A dilute three-dimensional Bose gas with four repulsive steps

Spinless bosons fill space, with ħ = mass = 1 and a pair potential v(r) that is 100 up to r = 0.1, 36 up to r = 0.3, 16 up to r = 0.5, 1 up to r = 1 and 0 beyond. We bound the ground-state energy per particle, e, in the thermodynamic limit, at the densities n = 0.0001, n = 5×10⁻⁷, n = 10⁻¹¹ and n = 2×10⁻²⁰.

Bounds on e are rounded outwards (lower ones down, upper ones up), and the gaps between them come from the printed numbers. Each k² is rounded down.

Solve ∇²f = vf outwards, with sinh(κr)/r and cosh(κr)/r, κ = √v: κ = 10 gives f′/f = 3.130 at r = 0.1, κ = 6 gives f′/f = 3.087 at r = 0.3, κ = 4 gives f′/f = 2.394 at r = 0.5 and κ = 1 gives f′/f = 0.60235 at r = 1. Matching 1 − a/r gives the scattering length a = 0.60235/1.60235 = 0.37592. Energies marked * are in units of the dilute limit, 2πna. The mean field would give e* ≤ 3.085.

Dyson's lemma. If −∇²f + vf = k²f has f > 0 and f′ ≥ 0 up to R, then integrating along rays in the other particles' Voronoi cells gives H ≥ k²X/2, where X counts the particles with a neighbour within R. The others form a packing, so their share is at most √2/(nR³) (Hales), and e ≥ k²(1 − share)/2.

From above, take such an f with f′(b) just above 0, scaled to 1 from b on. Its product over pairs has e = (n/2)∫g(v − ½∇²ln f) (Jackson–Feenberg). The bracket is nonnegative, and as f ≤ 1 the pair distribution obeys g ≤ f²/(1 − h)², with h = n∫(1 − f²). So e ≤ e₂/(1 − h)², where e₂ = (n/2)∫(f′² + vf²).

Quantity | n = 0.0001 | n = 5×10⁻⁷ | n = 10⁻¹¹ | n = 2×10⁻²⁰
na³ | 5.31×10⁻⁶ | 2.66×10⁻⁸ | 5.31×10⁻¹³ | 1.06×10⁻²¹
R | 30 | 180 | 7000 | 5.5×10⁶
k² | 0.0000427 | 1.94×10⁻⁷ | 3.28×10⁻¹² | 6.77×10⁻²¹
packed share | 0.524 | 0.48498 | 0.412 | 0.425
e* ≥ | 0.0430 | 0.0423 | 0.0408 | 0.0412
b | 10 | 60 | 2000 | 2×10⁶
h | 0.00966 | 0.00171 | 0.0000378 | 7.59×10⁻⁸
e₂* | 1.0468 | 1.0076 | 1.00023 | 1.0000
e* ≤ | 1.0674 | 1.0111 | 1.0004 | 1.0001

Cells (Lieb–Yngvason). In Neumann cells of side ℓ, keep a share η of the kinetic energy, with gap Δ = ηπ²/(2ℓ²), and turn the rest into UX, with U = (1 − η)k²/2. In the constant state |0⟩ of p particles, let q be the chance that a pair is within R, and q₀ ≤ 1 its value without walls. Then ⟨X⟩ ≥ x = p(q/q₀)(1 − (1 − q₀)^(p−1)), and counting pairs gives ⟨X²⟩/⟨X⟩ ≤ w = min(p, p(p − 1)q[2 + (p − 2)(4q₀ + (p − 3)q)]/x). Since X ≥ X|0⟩⟨0|X/⟨X⟩, the cell's energy Eₚ is at least the smaller root of E² − (Δ + Uw)E + ΔUx, and E₁ = 0. If Eₚ ≥ μp − c up to a p at which Eₚ ≥ μp, superadditivity extends that to all p, and e ≥ μ − c/(nℓ³). The tables show a few p, and their x, w and Eₚ* use unrounded inputs.

n = 0.0001: ℓ = 28, R = 12, k² = 0.000691 and η = 0.27 give Δ* = 7.20, U* = 1.07 and q = 0.1929. Take μ* = 0.3349.
p | 2 | 4 | 6
x | 0.3857 | 1.635 | 3.035
w | 2.000 | 4.000 | 6.000
Eₚ* | 0.3292 | 1.227 | 2.012
Eₚ* − μ*p | −0.3406 | −0.1126 | 0.0026
The worst of all p ≤ 6 is p = 2, so e* ≥ 0.3349 − 0.3406/2.1952, which certifies 0.179.

n = 5×10⁻⁷: ℓ = 200, R = 52, k² = 0.00000812 and η = 0.26 give Δ* = 27.2, U* = 2.54 and q = 0.05394. Take μ* = 0.5919.
p | 2 | 4 | 11 | 17
x | 0.1079 | 0.6008 | 4.308 | 8.791
w | 2.000 | 2.906 | 11.00 | 17.00
Eₚ* | 0.2328 | 1.246 | 6.065 | 10.07
Eₚ* − μ*p | −0.951 | −1.1216 | −0.4459 | 0.0077
The worst of all p ≤ 17 is p = 4, so e* ≥ 0.5919 − 1.1216/4, which certifies 0.311.

n = 10⁻¹¹: ℓ = 12000, R = 1400, k² = 4.11×10⁻¹⁰ and η = 0.12 give Δ* = 174, U* = 7.66 and q = 0.005813. Take μ* = 1.236.
p | 2 | 9 | 18 | 34 | 50
x | 0.01163 | 0.4089 | 1.687 | 5.873 | 12.19
w | 2.000 | 2.488 | 4.028 | 9.569 | 19.15
Eₚ* | 0.08185 | 2.864 | 11.63 | 37.26 | 63.04
Eₚ* − μ*p | −2.39015 | −8.26 | −10.618 | −4.764 | 1.24
The worst of all p ≤ 50 is p = 18, so e* ≥ 1.236 − 10.618/17.28, which certifies 0.621.

n = 2×10⁻²⁰: ℓ = 2.1×10⁷, R = 600000, k² = 5.22×10⁻¹⁸ and η = 0.022 give Δ* = 5210, U* = 54.0 and q = 0.00009459. Take μ* = 1.823.
p | 2 | 93 | 186 | 469 | 752
x | 0.0001892 | 0.8057 | 3.226 | 20.29 | 51.51
w | 2.000 | 2.823 | 5.304 | 23.29 | 57.48
Eₚ* | 0.01001 | 42.64 | 170.5 | 1056 | 2488
Eₚ* − μ*p | −3.63599 | −126.899 | −168.578 | 201.013 | 1117.104
The worst of all p ≤ 752 is p = 186, so e* ≥ 1.823 − 168.578/185.22, which certifies 0.912.

Result | n = 0.0001 | n = 5×10⁻⁷ | n = 10⁻¹¹ | n = 2×10⁻²⁰
e* ≥, cells reoptimized for Temple's Ux(Δ − Uw)/(Δ − Ux) | 0.160 | 0.275 | 0.611 | 0.912
best gap/upper bound | 83% | 69% | 38% | 8.8%